Anharmonic zero-point energy of XeH₂

In dimensionless normal coordinates q ∈ ℝ⁴, without rotational and Coriolis terms, model XeH₂ by H = Σωᵢ(pᵢ² + qᵢ²)/2 + V₃ + V₄ + 0.3Σqᵢ⁶, with pᵢ = −i∂ᵢ. In cm⁻¹, ω₁ = 1483 (Xe–H stretch), ω₂ = 1249 (Xe–H stretch), ω₃ = 805 (bend) and ω₄ = 805 (bend), and

V₃ = −120q₁³ − 288q₁q₂²,
V₄ = 11q₁⁴ + 67q₁²q₂² − 13(q₁²q₃² + q₁²q₄²) + 14q₂⁴ − 22(q₂²q₃² + q₂²q₄²) − 2.8(q₃⁴ + q₄⁴) − 5.6q₃²q₄².

These are the leading terms, rounded, of a fit to B3LYP/def2-TZVPP gradients, and the sextic wall is added by hand. Bound the lowest eigenvalue E. All claims are about this model, not about experiment.

Bounds, including any figure marked "at least", are rounded outwards (lower ones down, upper ones up), and the threshold for t is rounded up. Widths and percentages come from the printed numbers.

The wall is needed. Without it, the potential along q = t(0, 0, 1, 0) is 402.5t² − 2.8t⁴, negative beyond t = 12.0, so a wave packet moved out there has arbitrarily low energy.

The harmonic ground state has energy 2171, plus ¾(11 + 14 − 5.6) + ¼(67 − 26 − 44 − 5.6) = 12.4 from V₄ and 2.25 from the wall. So E ≤ 2185.65. At second order, V₃'s mean slopes lower this by 324²/2966 = 35.39, and its three-quantum states by 7.64 (5.21 from q₁q₂²). The result, 2142.62, is no bound.

For polynomials Wᵢ(q), ‖(∂ᵢ + Wᵢ)ψ‖² ≥ 0 says that pᵢ² ≥ ∂ᵢWᵢ − Wᵢ². So E ≥ L if the potential plus Σωᵢ(∂ᵢWᵢ − Wᵢ²)/2 − L is a sum of squares. A semidefinite program finds W and Gram matrices of sizes 10, 6, 6, 2, 6, 2, 2 and 1, which are then made exact and checked. The slack is the distance from L to the best upper bound, 2144.88, relative to the 40.8 by which the harmonic state lies above that.

terms in Wᵢ | coefficients | L | slack | time
linear | 5 | 1373.1 | 1890% | 200 ms
linear, and qᵢ², qᵢ³ | 10 | 1965.8 | 439% | 100 ms
any quadratic (without qᵢ³) | 12 | 1857.8 | 704% | 100 ms
cubic in qᵢ and one other mode | 28 | 2135.8 | 22% | 200 ms
any cubic | 28 | 2135.8 | 22% | 100 ms

Ritz's method gives E ≤ 2151.40 with up to 2 quanta (15 states), 2144.96 with up to 4 quanta (70 states), 2144.89 with up to 6 quanta (210 states) and 2144.88 with up to 14 quanta (3060 states).

The last certificate's largest terms are

W₁ ≈ 0.995q₁ − 0.133 − 0.079q₂² − 0.079q₁² + 0.009q₁q₂²
W₂ ≈ 0.994q₂ − 0.124q₁q₂ + 0.01q₁²q₂ − 0.009q₂q₃² − 0.009q₂q₄²
W₃ ≈ 0.984q₃ − 0.015q₂²q₃ − 0.012q₁²q₃ − 0.004q₃q₄² − 0.003q₃³
W₄ ≈ 0.984q₄ − 0.015q₂²q₄ − 0.012q₁²q₄ − 0.004q₃²q₄ − 0.003q₄³

To first order, −288q₁q₂² calls for 2·(−288)/3981 = −0.14 as the coefficient of q₁q₂ in W₂; the optimum has −0.12. The dual program is a relaxation: it minimizes the energy over moments of q that obey just these inequalities. The next table gives the fall in L when one Wᵢ alone is kept linear, and uncertified moments for linear W / cubic W / the best Ritz state.

mode | loss | ⟨q⟩ | ⟨q²⟩ | ⟨q⁴⟩
1 (1483) | 110 | 0.059 / 0.220 / 0.214 | 0.622 / 0.571 / 0.560 | 9.11 / 0.80 / 0.97
2 (1249) | 16 | 0 | 0.788 / 0.519 / 0.509 | 15.11 / 0.61 / 0.78
3 (805) | 2.3 | 0 | 1.053 / 0.519 / 0.517 | 26.97 / 0.81 / 0.80
4 (805) | 2.3 | 0 | 1.053 / 0.519 / 0.517 | 26.97 / 0.81 / 0.80

Of the first row's slack, the second row (one-mode terms) removes 77%, and the fourth (those and pairs of modes) 98.8%. For this model of XeH₂, 2135.8 ≤ E ≤ 2144.88, a width of 0.42% of E. The harmonic value 2171 is too high by at least 26, and the second-order one is not excluded. With the wall raised from 0.3, the same methods give [2142.3, 2150.2] (width 7.9) at 0.9 and [2155, 2168] (width 13) at 3.

Gaps and ratios use the printed bounds unless stated. Intermediate decimals and uncertified values are each rounded from full precision. The final lower bound is the row 'any cubic', and needs its whole certificate, not just the terms printed.